Closed-walk bounds for the Kitaev model on a modulated square-octagon lattice, K = (2, 3, 1)

Spins 1/2, with their three Pauli matrices Γ, sit on an infinite square-octagon lattice with a periodic pattern of couplings. Its 2D cell has eight sites (A1 to A8), and A6(0,−1) is A6 shifted by (0,−1) cells. Each cell's twelve bonds form three symmetry classes:
class 1, K₁ = 2: A1–A8, A2–A3, A4–A5, A6–A7 (making dimers)
class 2, K₂ = 3: A1–A6, A2–A4, A3–A5, A7–A8 (making dimers)
class 3, K₃ = 1: A1–A2, A3–A6(0,−1), A4–A8(−1,0), A5–A7(−1,−1) (making dimers)
A site uses a different Γ for each of its bonds in H = Σ K ΓᵢΓⱼ. Bound the ground-state energy per site, e, without assuming a flux sector.

Bounds are rounded outwards (lower ones down, upper ones up), and any percentage after “over” down. Gaps come from the printed bounds.

Kitaev's mapping turns H into free Majorana fermions with conserved bond signs uᵢⱼ = −uⱼᵢ = ±1. For the best signs, e = −⟨|ε|⟩/2, averaged over the eigenvalues ε of Mᵢⱼ = iKuᵢⱼ. Row sums show |ε| ≤ 6. The moments μₙ = ⟨εⁿ⟩ count closed walks, and odd loops cancel against their reverses. Let w₁, w₂, w₃ be the mean product of iu around these loops, from −1 (π flux) to 1:
w₁: A1–A6–A7–A8, two squares a cell
w₂: A1–A2–A4–A8(−1,0)–A7(−1,0)–A5(0,1)–A3(0,1)–A6, one octagon a cell
w₃: A1–A2–A3–A6(0,−1)–A7(0,−1)–A5(1,0)–A4(1,0)–A8, one octagon a cell
With ΣK² = 14 at A1,
  μ₂ = 14
  μ₄ = 294 + 72w₁
  μ₆ = 7076 + 3240w₁
  μ₈ = 184774 + 114768w₁ + 162w₂ + 32w₃

Cauchy–Schwarz gives e ≥ −√μ₂/2 ≥ −1.8709. An even polynomial that touches t = |ε| from above at 3 and 4 uses more:
  8784 + 2245t² − 62t⁴ + t⁶ − 8232t = (t − 3)²(t − 4)²(61 + 14t + t²) ≥ 0.
Averaging gives 8232⟨|ε|⟩ ≤ 29062 − 1224w₁, which is at most 30286, at w₁ = −1. So e ≥ −15143/8232 > −1.8396.

For a trial sector, take u = 1 along each bond as listed, but −1 on A4–A5 and A1–A2, repeated in every cell. Then w₁ = −1, w₂ = −1 and w₃ = −1, and this sector has μ₄ = 222 and μ₆ = 3836. Hölder's inequality gives e ≤ −√(μ₂³/μ₄)/2 ≤ −1.7578, and polynomials under |ε| of degree 8, 12, 16, 20 and 60 give −1.8357, −1.8378, −1.8380, −1.8380 and −1.8380. An uncertified band sum is −1.8381.

Any even polynomial above |ε| on [0, 6] bounds e from below once every loop is given its worst flux. A linear program picks one of each degree, and Sturm's theorem checks it. The last two columns describe the uncertified optimum, and unlike the others use that two loops' signs can fix a third's.
degree | loop types | e ≥ | relative gap to −1.8380 | touches at t | w₁, w₂, w₃
2 | 0 | −1.8709 | 1.8% | 3.7 | –
4 | 1 | −1.8519 | 0.76% | 3.6, 6.0 | −1
6 | 1 | −1.8385 | 0.027% | 3.0, 4.4 | −1
8 | 3 | −1.8383 | 0.016% | 3.0, 4.4, 6.0 | −1, −1, −1
10 | 6 | −1.8382 | 0.011% | 2.9, 3.7, 4.4 | −1, −1, −1
12 | 10 | −1.8381 | 0.0054% | 2.9, 3.6, 4.4, 6.0 | −1, −1, −1
14 | 17 | −1.8381 | 0.0054% | 2.8, 3.2, 4.2, 4.5 | −1, −1, −1
16 | 37 | −1.8381 | 0.0054% | 2.8, 3.2, 4.2, 4.5, 6.0 | −1, −1, −1
18 | 76 | −1.8381 | 0.0054% | 2.7, 2.8, 3.0, 3.2, 3.7, 3.8, 4.3, 4.4, 4.5 | −1, −1, −1
20 | 169 | −1.8381 | 0.0054% | 2.7, 2.8, 3.0, 3.1, 3.6, 3.7, 4.2, 4.3, 4.5 | −1, −1, −1

The best lower bound is the table's entry for degree 12, from a separate polynomial that isn't printed. So −1.8381 ≤ e ≤ −1.8380. At degree 20, and using that two loops' signs can fix a third's, w₁ ≥ −0.99 would force e ≥ −1.8368, so over 99% of those squares have π flux; and w₂ ≥ −0.48 would force e ≥ −1.8379, so over 74% of those octagons have π flux.